Li₃⁷⁺ as an isosceles triangle with an apex of 90°: a lower bound from the local energy of a Jastrow function, built term by term from a shortlist

Two electrons move around these fixed nuclei, with positions (x, y, z) in bohr:
  1: charge 3 at (−0.236, 0, 0)
  2: charge 3 at (0.118, 0.354, 0)
  3: charge 3 at (0.118, −0.354, 0)
E is the ground-state energy. In atomic units, without the constant repulsion between the nuclei, H = −∇²/2 + V, where ∇ acts on the coordinates of both electrons, u is the distance between them, and V is 1/u plus the sum over electrons and nuclei of −(charge)/(distance). Write Δ for ∇².
A variational calculation with many Gaussians gives −32.138, a little above E (computed). The task is to prove a lower bound without a basis set.

Terms that are alike share a coefficient, and are written as sums:
  Σ is over all the nuclei
  Σ_A is over nucleus 1
  Σ_B is over nuclei 2 and 3
  Σ_K is over the pairs (1, 2) and (1, 3), 0.50 apart
Inside a sum, a is an electron's distance from the first nucleus and b from the second. So |∇a| = 1 and Δa = 2/a, and c = ∇a·∇b is the cosine of the angle between the directions to the two nuclei. Also r² = x² + y² + z². A term for one electron stands for its sum over both.
Terms for both electrons depend on u and, inside a sum, on the electrons' distances a₁ and a₂ from the nucleus, on Hylleraas's coordinates s = a₁ + a₂ and t = a₁ − a₂, and on the scalar product h of their positions measured from it. In those terms p = a₁a₂, and c is instead h/p, the cosine of the angle between the electrons. Then
  |∇s|² = 2, |∇t|² = 2, |∇u|² = 2, |∇h|² = (s² + t²)/2, ∇s·∇t = 0, ∇s·∇u = s(1 − c)/u, ∇s·∇h = sc, ∇t·∇u = t(1 + c)/u, ∇t·∇h = −tc, ∇u·∇h = −u, Δs = 2s/p, Δt = −2t/p, Δu = 4/u, Δh = 0.
They may also use w = z/(0.1 + r²), with a subscript for the electron.

The local energy of φ = exp(−S) is
  W = Hφ/φ = V + ΔS/2 − |∇S|²/2.
For any state ψ, integration by parts gives ⟨ψ|H − W|ψ⟩ = ∫|∇ψ − ψ∇φ/φ|²/2 ≥ 0, so E ≥ inf W (Barta's inequality). Here S must be finite inside the region. It may have cusps, but no kink across a surface, which would add a delta function to W. W is concave in the coefficients of S, so optimizing them is a convex problem with one constraint for each configuration, and only a few constraints are active. Adding a multiple of f to S changes W at the rate Δf/2 − ∇S·∇f. It can raise the best bound by at most its coefficient times the sum of these rates, weighted by the active constraints' Lagrange multipliers. Limits are for ε → 0⁺. Where W diverges, the constraint is that its leading coefficient is not negative, and the rates are those of that coefficient. The rates use the printed coefficients. Multipliers and optimized values are only computed. The multipliers add up to 1, apart from those where W diverges, and negligible ones are left out. “Proved” means that W ≥ the bound was verified for all configurations by interval arithmetic on boxes, with 1/r as a coordinate far away, and with each pole bounded through its coefficient. In six dimensions that is costly, so only the last S is proved. To keep it affordable, the optimization holds the coefficient of each pole at a nucleus above 0.036, and that of 1/u above 0.15. The proved bound is rounded down, and the gaps and the final percentage come from the printed energies.

Start with S = α Σ_A(a) + β Σ_B(a), a product of orbitals on all the nuclei. W's poles at the nuclei must not be negative, so α ≥ 3 and β ≥ 3. But far away all the ∇a are parallel, so |∇S|² tends to at least 162, and the best bound is only −81. S needs each cusp only near its own nucleus.

The first new term comes from a scan of logarithms and reciprocals of sums over the nuclei, with constants sized from the charges and the variational calculation. Every candidate in turn is added, with all the coefficients roughly optimized, and one is picked by how much of the gap to the computed E it closes, with a penalty for its length. The other candidates shown are sampled afterwards, favouring those that gain, but leaving out any that beat it or nearly tie.

Round 1. About 40 candidates are tried for a term γf, including these:
  f = ln(0.7 Σ_A(exp(−6a)) + Σ_B(exp(−6a))).
  f = ln(Σ(1/(0.5 + a²))), for which, with m for the sum, ∇m = Σ((−2a/(0.5 + a²)²)∇a), Δm = Σ(8a²/(0.5 + a²)³ − 6/(0.5 + a²)²) and Δf = Δm/m − |∇m|²/m².
  f = ln(Σ(exp(−3a))), for which, with m for the sum, ∇m = Σ((−3 exp(−3a))∇a), Δm = Σ((9 − 6/a) exp(−3a)) and Δf = Δm/m − |∇m|²/m².
  f = ln(Σ(exp(−6a))), for which, with m for the sum, ∇m = Σ((−6 exp(−6a))∇a), Δm = Σ((36 − 12/a) exp(−6a)) and Δf = Δm/m − |∇m|²/m².
With all the coefficients optimized again:
  f | best γ | bound
  ln(0.7 Σ_A(exp(−6a)) + Σ_B(exp(−6a))) | −0.38 | −35.8
  ln(Σ(1/(0.5 + a²))) | no gain (meaning under about 1% of what is left to gain)
  ln(Σ(exp(−3a))) | −1.2 | −33.9
  ln(Σ(exp(−6a))) | −0.39 | −36.0
Keep ln(Σ(exp(−3a))), so that S = α Σ_A(a) + β Σ_B(a) + γ ln(Σ(exp(−3a))).
Refined further, the optimum has γ ≈ −1.19, β ≈ 0.389 and α ≈ 0.597, and before rounding gives inf W ≈ −33.89 (computed), which leaves a gap of 1.8 to the computed E.
At the optimum, the active constraints are:
  (1) electron 1 at (−0.08, 0, 0.286), 0.33 from nucleus 1; electron 2 at (−0.08, 0, −0.286), 0.33 from nucleus 1; u ≈ 0.57: multiplier 0.76
  (2) electron 1 at (0.16, 0.44, 0), 0.096 from nucleus 2; electron 2 at (−0.32, −0.11, 0), 0.14 from nucleus 1; u ≈ 0.73: multiplier 0.24

Later terms often gain nothing until others are there, so a larger search, which is not shown, first makes a shortlist. From about 250 simple terms, sized in the same way, it adds many to S, picking each to reduce the mean square of W's shortfall below a goal near the computed E. It then drops the least useful of them until nine are left, and repeats the adding and dropping twice more.
The later rounds go back to the S of round 1, and only decide in what order to add these terms, and when to stop. Each optimizes roughly with every unused one, then fully with the three that look best, and keeps the best of those. Their pairs are tried too, and the best pair is kept instead if it does clearly better and none of the three gains much alone. Only then are the pairs shown, without near-ties. A few other terms are drawn at random for comparison. They are never kept, and are left out if they nearly tie with the best of the three, or beat it.

Round 2. The shortlist has nine candidates for a term δf, and these look best:
  f = Σ(h/(0.3 + s)²), Δf = Σ(−4hs/(p(0.3 + s)³) − 4sc/(0.3 + s)³ + 12h/(0.3 + s)⁴).
  f = Σ(h/(0.5 + s)²), Δf = Σ(−4hs/(p(0.5 + s)³) − 4sc/(0.5 + s)³ + 12h/(0.5 + s)⁴).
  f = u/(1 + u), Δf = 4/(u(1 + u)) − 8/(1 + u)² + 4u/(1 + u)³.
Others, for comparison:
  f = (w₁ − w₂)².
  f = Σ_A(t²/(2 + s)²), Δf = Σ_A(4/(2 + s)² − 4t²/(p(2 + s)²) − 4st²/(p(2 + s)³) + 12t²/(2 + s)⁴).
  f = Σ_A(1/(0.03 + a²)), Δf = Σ_A(8a²/(0.03 + a²)³ − 6/(0.03 + a²)²).
With all the coefficients optimized again:
  f | rates at (1), (2) | weighted sum | best δ | bound
  Σ(h/(0.3 + s)²) | 4.8, 9.1 | 5.8 | 0.10 | −33.41
  Σ(h/(0.5 + s)²) | 3.4, 6.2 | 4.1 | 0.15 | −33.42
  u/(1 + u) | −1.9, −2.4 | −2.0 | −0.42 | −33.12
  (w₁ − w₂)² | −330, 32 | −240 | −0.0010 | −33.71
  Σ_A(t²/(2 + s)²) | 0.28, −0.48 | 0.098 | no gain
  Σ_A(1/(0.03 + a²)) | 230, −100 | 150 | 0.00047 | −33.85
Keep u/(1 + u), so that S = α Σ_A(a) + β Σ_B(a) + γ ln(Σ(exp(−3a))) + δu/(1 + u).
Refined further, the optimum has δ ≈ −0.417, γ ≈ −1.2, β ≈ 0.415 and α ≈ 0.64, and before rounding gives inf W ≈ −33.12 (computed), which leaves a gap of 0.98.
At the optimum, the active constraints are:
  (1) electron 1 at (−0.195, 0, 0.166), 0.17 from nucleus 1; electron 2 at (0.139, 0, 0.333), 0.49 from nuclei 2 and 3; u ≈ 0.37: multiplier 0.56
  (2) electron 1 at (0.169, 0.484, 0.032), 0.14 from nucleus 2; electron 2 at (−0.134, −0.068, 0.223), 0.25 from nucleus 1; u ≈ 0.66: multiplier 0.39
  (3) electron 1 at (−0.06, 0, −0.31), 0.36 from nucleus 1; electron 2 at (−0.06, 0, 0.31), 0.36 from nucleus 1; u ≈ 0.62: multiplier 0.05

Round 3. The shortlist has eight candidates for a term ηf, and these look best:
  f = Σ_K((a − b)³), Δf = Σ_K(−6a²/b + 30a + 6b²/a − 30b − 12ac + 12bc).
  f = Σ_K(ln(a² + b²)), Δf = Σ_K(12/(a² + b²) − 4a²/(a² + b²)² − 4b²/(a² + b²)² − 8abc/(a² + b²)²).
  f = √(0.3 + r²), Δf = 3/√(0.3 + r²) − r²/((0.3 + r²)√(0.3 + r²)).
Others, for comparison:
  f = Σ_B(1/(0.1 + a²)), Δf = Σ_B(8a²/(0.1 + a²)³ − 6/(0.1 + a²)²).
  f = x²y²/(0.03 + r²)², Δf = 2x²/(0.03 + r²)² + 2y²/(0.03 + r²)² − 44x²y²/(0.03 + r²)³ + 24r²x²y²/(0.03 + r²)⁴.
With all the coefficients optimized again:
  f | rates at (1), (2), (3) | weighted sum | best η | bound
  Σ_K((a − b)³) | −1.8, −5.6, −2.3 | −3.3 | −0.040 | −33.01
  Σ_K(ln(a² + b²)) | −2.0, −16, −11 | −7.9 | −0.012 | −33.06
  √(0.3 + r²) | 1.3, −0.62, 0.91 | 0.53 | 0.60 | −32.89
  Σ_B(1/(0.1 + a²)) | 60, −28, 65 | 26 | 0.0074 | −32.99
  x²y²/(0.03 + r²)² | 4.9, 0.76, 0.43 | 3.1 | 0.011 | −33.09
Keep √(0.3 + r²), so that S = α Σ_A(a) + β Σ_B(a) + γ ln(Σ(exp(−3a))) + δu/(1 + u) + η√(0.3 + r²).
Refined further, the optimum has η ≈ 0.61, δ ≈ −0.417, γ ≈ −1.27, β ≈ 0.188 and α ≈ 0.435, and before rounding gives inf W ≈ −32.89 (computed), which leaves a gap of 0.75.
At the optimum, the active constraints are:
  (1) electron 1 at (−0.14, 0, 0.15), 0.18 from nucleus 1; electron 2 at (0.25, 0, 0.5), 0.63 from nuclei 2 and 3; u ≈ 0.52: multiplier 0.87
  (2) electron 1 at (0.15, 0.47, 0), 0.12 from nucleus 2; electron 2 at (−0.28, −0.29, 0), 0.29 from nucleus 1; u ≈ 0.87: multiplier 0.13
  (3) electron 1 at (0.118 + ε, 0.354, 0), on nucleus 2; electron 2 at (−0.41, −0.18, 0.01), 0.25 from nucleus 1; u ≈ 0.75: εW → β − 2.24γ − 3 (to three digits), multiplier 1.3

Round 4. The shortlist has seven candidates for a term ζf, and these look best:
  f = Σ_K((a − b)³).
  f = Σ(t²/((0.5 + s)(0.5 + u))).
  f = Σ(h/(0.5 + s)²).
Others, for comparison:
  f = Σ(h/(0.3 + s)), Δf = Σ(−2hs/(p(0.3 + s)²) − 2sc/(0.3 + s)² + 4h/(0.3 + s)³).
  f = Σ_A(1/(0.1 + a²)), Δf = Σ_A(8a²/(0.1 + a²)³ − 6/(0.1 + a²)²).
  f = √(0.03 + r²), Δf = 3/√(0.03 + r²) − r²/((0.03 + r²)√(0.03 + r²)).
With all the coefficients optimized again:
  f | rates at (1), (2), (3) | weighted sum | best ζ | bound
  Σ_K((a − b)³) | −2.5, −3.7, −0.75 | −3.6 | −0.044 | −32.81
  Σ(t²/((0.5 + s)(0.5 + u))) | −2.9, −1.0, −1.2 | −4.2 | −0.025 | −32.86
  Σ(h/(0.5 + s)²) | −3.3, 5.5, 0 | −2.2 | −0.015 | −32.87
  Σ(h/(0.3 + s)) | −5.2, 8.9, 0 | −3.4 | −0.0097 | −32.87
  Σ_A(1/(0.1 + a²)) | −46, 46, 0 | −34 | −0.00075 | −32.87
  √(0.03 + r²) | 0.61, −3.5, 0 | 0.076 | no gain
Keep Σ_K((a − b)³), so that S = α Σ_A(a) + β Σ_B(a) + γ ln(Σ(exp(−3a))) + δu/(1 + u) + η√(0.3 + r²) + ζ Σ_K((a − b)³).
Refined further, the optimum has ζ ≈ −0.0436, η ≈ 0.556, δ ≈ −0.425, γ ≈ −1.27, β ≈ 0.169 and α ≈ 0.511, and before rounding gives inf W ≈ −32.81 (computed), which leaves a gap of 0.67.
At the optimum, the active constraints are:
  (1) electron 1 at (−0.21, 0.36, 0), 0.33 from nucleus 2; electron 2 at (−0.21, −0.36, 0), 0.33 from nucleus 3; u ≈ 0.72: multiplier 0.68
  (2) electron 1 at (−0.04, 0, 0.13), 0.24 from nucleus 1; electron 2 at (0.42, 0, 0.25), 0.53 from nuclei 2 and 3; u ≈ 0.48: multiplier 0.25
  (3) electron 1 at (0.14, 0.47, 0), 0.12 from nucleus 2; electron 2 at (−0.26, −0.32, 0), 0.32 from nucleus 1; u ≈ 0.89: multiplier 0.04
  (4) electron 1 at (0.1, 0.16, 0.18), 0.27 from nucleus 2; electron 2 at (0.1, −0.16, 0.18), 0.27 from nucleus 3; u ≈ 0.32: multiplier 0.03
  (5) electron 1 at (0.118 + ε, 0.354, 0), on nucleus 2; electron 2 at (−0.06, −0.16, 0.22), 0.32 from nucleus 1; u ≈ 0.59: εW → β − 2.24γ − 0.752ζ − 3 (to three digits), multiplier 1.3
  (6) electron 1 at (0.01, 0.04, 0.19), 0.31 from nucleus 1; electron 2 at (0.01 − 0.1ε, 0.04 + 0.9ε, 0.19 + 0.4ε), 0.31 from nucleus 1; u → 0: εW → 2.02δ + 1.01 (to three digits), multiplier 0.43

Round 5. The shortlist has six candidates for a term κf, and these look best:
  f = ln(Σ(exp(−6a))).
  f = Σ(h/(0.3 + s)²).
  f = Σ(h/(0.5 + s)²).
Others, for comparison:
  f = Σ_K(1/(0.1 + ab)), Δf = Σ_K(−2a/(b(0.1 + ab)²) − 2b/(a(0.1 + ab)²) − 2c/(0.1 + ab)² + 2a²/(0.1 + ab)³ + 2b²/(0.1 + ab)³ + 4abc/(0.1 + ab)³).
  f = Σ_A(h/(0.5 + s)), Δf = Σ_A(−2hs/(p(0.5 + s)²) − 2sc/(0.5 + s)² + 4h/(0.5 + s)³).
With all the coefficients optimized again:
  f | rates at (1), (2), (3), (4), (5), (6) | weighted sum | best κ | bound
  ln(Σ(exp(−6a))) | 14, 14, −12, 2.9, −5.6, 0 | 5.3 | 0.027 | −32.73
  Σ(h/(0.3 + s)²) | 3.2, −3.5, 7.4, −5.6, 0, 0 | 1.4 | 0.010 | −32.80
  Σ(h/(0.5 + s)²) | 2.3, −2.5, 5.4, −3.9, 0, 0 | 1.0 | 0.015 | −32.80
  Σ_K(1/(0.1 + ab)) | 75, 24, 68, 30, −50, 0 | −4.4 | no gain
  Σ_A(h/(0.5 + s)) | 2.1, −1.8, 2.7, −1.6, 0, 0 | 1.0 | 0.022 | −32.79
Keep ln(Σ(exp(−6a))), so that S = α Σ_A(a) + β Σ_B(a) + γ ln(Σ(exp(−3a))) + δu/(1 + u) + η√(0.3 + r²) + ζ Σ_K((a − b)³) + κ ln(Σ(exp(−6a))).
Refined further, the optimum has κ ≈ 0.0276, ζ ≈ −0.0517, η ≈ 0.781, δ ≈ −0.397, γ ≈ −1.39, β ≈ 0.0568 and α ≈ 0.396, and before rounding gives inf W ≈ −32.73 (computed), which leaves a gap of 0.59.
The search went on, but no later round gained much on its own, so the rest of the shortlist is left unused, although the whole of it had given a higher bound.

With the coefficients rounded one at a time, optimizing the rest again, and with room left for the interval arithmetic,
  S = 0.39 Σ_A(a) + 0.05 Σ_B(a) − 1.395 ln(Σ(exp(−3a))) − 0.4u/(1 + u) + 0.8√(0.3 + r²) − 0.05 Σ_K((a − b)³) + 0.03 ln(Σ(exp(−6a)))
is proved to give E ≥ −32.78. Without the electrons' repulsion the energy would be −34.39 (computed), so the bound recovers about 71% of what the repulsion adds.